Free energy of a sixteen-vertex model on the square lattice

Each edge of the infinite square lattice is empty (0) or carries a bond (1). A vertex has Boltzmann weight 1 with one bond; 2 with two bonds at a right angle or four bonds; 3 with three bonds; and is otherwise forbidden. Bound κ = lim Z^(1/N), where Z sums these weights on a rectangle of N vertices, with the outgoing edges free. The free energy per vertex is −kT ln κ.

Bounds are rounded outwards (lower ones down, upper ones up), and the gaps between them come from the printed numbers.

Let λₙ and μₙ be the growth factors of Z per row on an open strip and on a cylinder, with rows of n vertices. Building Z column by column instead uses a matrix S that is symmetric, because the weights are mirror symmetric. Rayleigh's principle for S, with half of a strip as trial vector, gives κ^(n−m) ≥ λₙ/λₘ for even m < n, and tr Sⁿ gives κⁿ ≤ μₙ for even n (Calkin–Wilf).

Each growth factor is the top eigenvalue of a transfer matrix T, in which a row stands for the n edges that lead to the next. Rows equivalent under spatial symmetry form one class. Entry (i, j) sums the weights of all rows of class j that can follow one of class i. Rows that are forbidden, or that nothing can follow, are left out.

With no vertices a row is one free edge, so λ₀ = 2.
Strip of 1, on 0, 1: T = [2 8; 8 8], so λ₁ = 5 + √73 ≈ 13.544.
Strip of 2, on 00, 01, 11: T = [2 16 34; 8 42 34; 34 68 34] has the characteristic factor x³ − 78x² − 2016x + 17680, so λ₂ ≈ 96.919.
Cylinder of 2, joined both ways round, on 00, 01, 11: T = [2 8 18; 4 24 18; 18 36 22] has the characteristic factor x³ − 48x² − 384x + 3536, so μ₂ ≈ 53.907.
Strip of 3, on 000, 001, 010, 011, 101, 111: T = [2 16 8 68 30 144; 8 38 34 178 30 144; 8 68 8 68 144 140; 34 178 34 174 144 140; 30 60 144 288 30 144; 144 288 140 280 144 140] maps (18, 26, 26, 38, 38, 55) to (12304, 17840, 17876, 25908, 25848, 37532), so 25848/38 ≤ λ₃ ≤ 17876/26. Numerically, λ₃ ≈ 682.82.
Cylinder of 3, on 000, 001, 011, 111: T = [0 12 48 76; 4 34 108 74; 16 108 160 72; 76 222 216 62] maps (11, 16, 23, 33) to (3804, 5514, 7960, 11402), so 5514/16 ≤ μ₃ ≤ 7960/23. Numerically, μ₃ ≈ 345.59.
Strip of 4, on 0000, 0001, 0010, 0011, 0101, 0110, 0111, 1001, 1011, 1111: T = [2 16 16 68 60 34 288 34 256 610; 8 42 64 162 158 144 754 34 256 610; 8 64 42 178 174 34 284 128 742 594; 34 162 178 644 276 140 734 128 742 594; 30 158 174 276 640 144 738 128 742 594; 34 288 68 280 288 34 280 610 1188 586; 144 754 284 734 738 140 726 610 1188 586; 34 68 256 256 256 610 1220 34 256 610; 128 256 742 742 742 594 1188 128 742 594; 610 1220 1188 1188 1188 586 1172 610 1188 586] maps (6, 9, 9, 13, 13, 13, 19, 13, 19, 27) to (29654, 43136, 43216, 62790, 62770, 62878, 91280, 62662, 91136, 132430), so 43136/9 ≤ λ₄ ≤ 29654/6. Numerically, λ₄ ≈ 4831.6.
Cylinder of 4, on 0000, 0001, 0011, 0101, 0111, 1111: T = [2 16 72 28 272 322; 4 56 172 82 528 314; 18 172 476 140 764 310; 14 164 280 340 772 306; 68 528 764 386 1004 306; 322 1256 1240 612 1224 322] maps (11, 16, 23, 23, 34, 49) to (27604, 40120, 58284, 58280, 84776, 123628), so 84776/34 ≤ μ₄ ≤ 58284/23. Numerically, μ₄ ≈ 2512.6.

Each eigenvalue lies between a Rayleigh quotient and the largest ratio (Tv)ᵢ/vᵢ of a positive vector (Collatz–Wielandt), and what follows uses those enclosures unrounded, or the exact values. The table skips some odd n, takes the best m, and gives the least gap so far in ln κ over the estimated entropy, Δ ≈ 1.10 per vertex.
n | m | κ ≥ | κ ≤ | gap/Δ | time
1 | 0 | 6.7720 | – | – | <0.01 s
2 | 0 | 6.9612 | 7.3422 | 4.8% | <0.01 s
3 | 2 | 7.0452 | – | 3.8% | <0.01 s
4 | 2 | 7.0605 | 7.0800 | 0.25% | <0.01 s
5 | 4 | 7.0673 | – | 0.16% | <0.01 s
6 | 4 | 7.0685 | 7.0698 | 0.017% | <0.01 s
8 | 6 | 7.069142 | 7.069229 | 0.0011% | <0.01 s
10 | 8 | 7.0691913 | 7.0691976 | 8.1×10⁻⁵% | 0.01 s
12 | 10 | 7.06919518 | 7.06919565 | 6.0×10⁻⁶% | 0.05 s
14 | 12 | 7.069195483 | 7.069195519 | 4.6×10⁻⁷% | 0.2 s

Parity matters here: λ₂/λ₁ = 7.156 exceeds κ and μ₃^(1/3) = 7.018 is below κ.

Altogether 1.9557466803 ≤ ln κ ≤ 1.9557466855. With all weights raised to the powers 1 ∓ 0.0002, μ₁₄ gives κ ≤ 7.067990643 and κ ≤ 7.070400635. As ln κ is convex in that power, chords to κ ≥ 7.069195483 bound its slope, the mean log weight per vertex: 0.852248 ≤ ⟨ln w⟩ ≤ 0.852325. So the entropy has 1.103421 ≤ ln κ − ⟨ln w⟩ ≤ 1.103499.